Three-photon Rabi model with a Kerr term: which of two sectors lies lower

A doublet (σz = ±1, σ₊ = σ₋† = |↑⟩⟨↓|) couples to an untruncated oscillator a. In units of a's quantum,
H = a†a + 0.1σz + 0.5a†²a² + 0.3(a³ + a†³)(σ₊ + σ₋).
E₁ is the lowest energy among the states that H connects to |0,↓⟩ (no quanta), and E₂ the same for |0,↑⟩. Enclose E₂ − E₁.

Bounds are rounded outwards (lower ones down, upper ones up), and pivots are rounded down. Gaps come from the printed numbers.

First sector. a³σ₊ annihilates |0,↓⟩, and a†³σ₊ and a†³σ₋ alternately generate |0,↓⟩, |3,↑⟩, |6,↓⟩, |9,↑⟩, |12,↓⟩, …. In this chain d(n) = ⟨n|H|n⟩ and β(n) = ⟨n−1|H|n⟩², counting sites from 0.
|6j,↓⟩: d(2j) = 6j − 0.1 + 0.5(6j)(6j−1) = 18j² + 3j − 0.1, β(2j) = 0.09(6j)(6j−1)(6j−2).
|6j+3,↑⟩: d(2j+1) = (6j+3) + 0.1 + 0.5(6j+3)(6j+2) = 18j² + 21j + 6.1, β(2j+1) = 0.09(6j+3)(6j+2)(6j+1).
Thus d = −0.1, 6.1, 20.9, 45.1, 77.9, 120.1, 170.9, 231.1, … and β = 0, 0.54, 10.8, 45.36, 118.8, 245.7, 440.64, 718.2, ….

Second sector. a³σ₋ annihilates |0,↑⟩, and a†³σ₋ and a†³σ₊ alternately generate |0,↑⟩, |3,↓⟩, |6,↑⟩, |9,↓⟩, |12,↑⟩, ….
|6j,↑⟩: d(2j) = 6j + 0.1 + 0.5(6j)(6j−1) = 18j² + 3j + 0.1, β(2j) = 0.09(6j)(6j−1)(6j−2).
|6j+3,↓⟩: d(2j+1) = (6j+3) − 0.1 + 0.5(6j+3)(6j+2) = 18j² + 21j + 5.9, β(2j+1) = 0.09(6j+3)(6j+2)(6j+1).
Thus d = 0.1, 5.9, 21.1, 44.9, 78.1, 119.9, 171.1, 230.9, … and β = 0, 0.54, 10.8, 45.36, 118.8, 245.7, 440.64, 718.2, ….

In the first sector, ψ = (50, −6, 1) has Σψ² = 2537 and Σdψ² = −250 + 219.6 + 20.9 = −9.5, and the links subtract 2(300√0.54 + 6√10.8) ≥ 480.3, so ⟨H⟩ ≤ (−9.5 − 480.3)/2537 ≤ −0.193. For any weight q > 0, a link can lower the energy by at most qψ(n)² + (β/q)ψ(n−1)², by a completed square. So H ≥ diag R, with R(n) = d(n) − q(n) − β(n+1)/q(n+1) and q(0) = 0. In the second sector, q(2j) = 0.5(6j)(6j−1) and q(2j+1) = 0.5(6j+3)(6j+2) give
R(2j) = 18j² + 3j + 0.1 − 0.5(6j)(6j−1) − 0.18(6j+1) = 4.92j − 0.08,
R(2j+1) = 18j² + 21j + 5.9 − 0.5(6j+3)(6j+2) − 0.18(6j+4) = 4.92j + 2.18.
Beyond site 3, R(n) ≥ R(4) = 9.76 ≥ x = −0.002, so there the pivots of H − x, eliminated inwards by p(n) = d(n) − x − β(n+1)/p(n+1), are at least q(n). From q(4) = 66, rounding down:
p(3): 44.902 − 118.8/66 → 43.102
p(2): 21.102 − 45.36/43.102 → 20.049
p(1): 5.902 − 10.8/20.049 → 5.363
p(0): 0.102 − 0.54/5.363 → 0.001
All are positive, so E₂ ≥ −0.002 > −0.193 ≥ E₁.

Conversely, for E₂, ψ = (50, −7, 1) has Σψ² = 2550 and Σdψ² = 250 + 289.1 + 21.1 = 560.2, and the links subtract 2(350√0.54 + 7√10.8) ≥ 560.4, so ⟨H⟩ ≤ (560.2 − 560.4)/2550 ≤ 0. For E₁, q(2j) = 0.5(6j)(6j−1) and q(2j+1) = 0.5(6j+3)(6j+2) give
R(2j) = 18j² + 3j − 0.1 − 0.5(6j)(6j−1) − 0.18(6j+1) = 4.92j − 0.28,
R(2j+1) = 18j² + 21j + 6.1 − 0.5(6j+3)(6j+2) − 0.18(6j+4) = 4.92j + 2.38.
Beyond site 3, R(n) ≥ R(4) = 9.56 ≥ x = −0.195, and from q(4) = 66:
p(3): 45.295 − 118.8/66 → 43.495
p(2): 21.095 − 45.36/43.495 → 20.052
p(1): 6.295 − 10.8/20.052 → 5.756
p(0): 0.095 − 0.54/5.756 → 0.001
Hence 0.191 ≤ E₂ − E₁ ≤ 0.195 = 0.195.

With more digits, and the two gaps' sum relative to the splitting of about 0.193:
last site kept | E₁ | E₂ | both gaps/splitting | decided | time
1 | [−0.197, −0.185] | [−0.005, 0.009] | 0.13 | yes | 9 ms
2 | [−0.19393, −0.19340] | [−0.00082, −0.00021] | 0.0059 | yes | 10 ms
3 | [−0.193829, −0.193810] | [−0.000709, −0.000687] | 2.1e-4 | yes | 10 ms
4 | [−0.19382582, −0.19382533] | [−0.00070574, −0.00070516] | 5.5e-6 | yes | 10 ms
So 0.1931195 ≤ E₂ − E₁ ≤ 0.1931207 from the last row, against 0.2 without the coupling. The last row's upper states have ⟨a†a⟩ ≈ 0.0508 and ⟨σz⟩ ≈ −0.968, against ⟨a†a⟩ ≈ 0.0584 and ⟨σz⟩ ≈ 0.963 (uncertified).

With the couplings scaled by λ:
λ | E₂ − E₁
0.25 | [0.199, 0.200]
0.5 | [0.198, 0.199]
0.75 | [0.196, 0.197]
1 | [0.193, 0.194]
1.25 | [0.188, 0.189]
1.5 | [0.181, 0.182]
2 | [0.152, 0.153]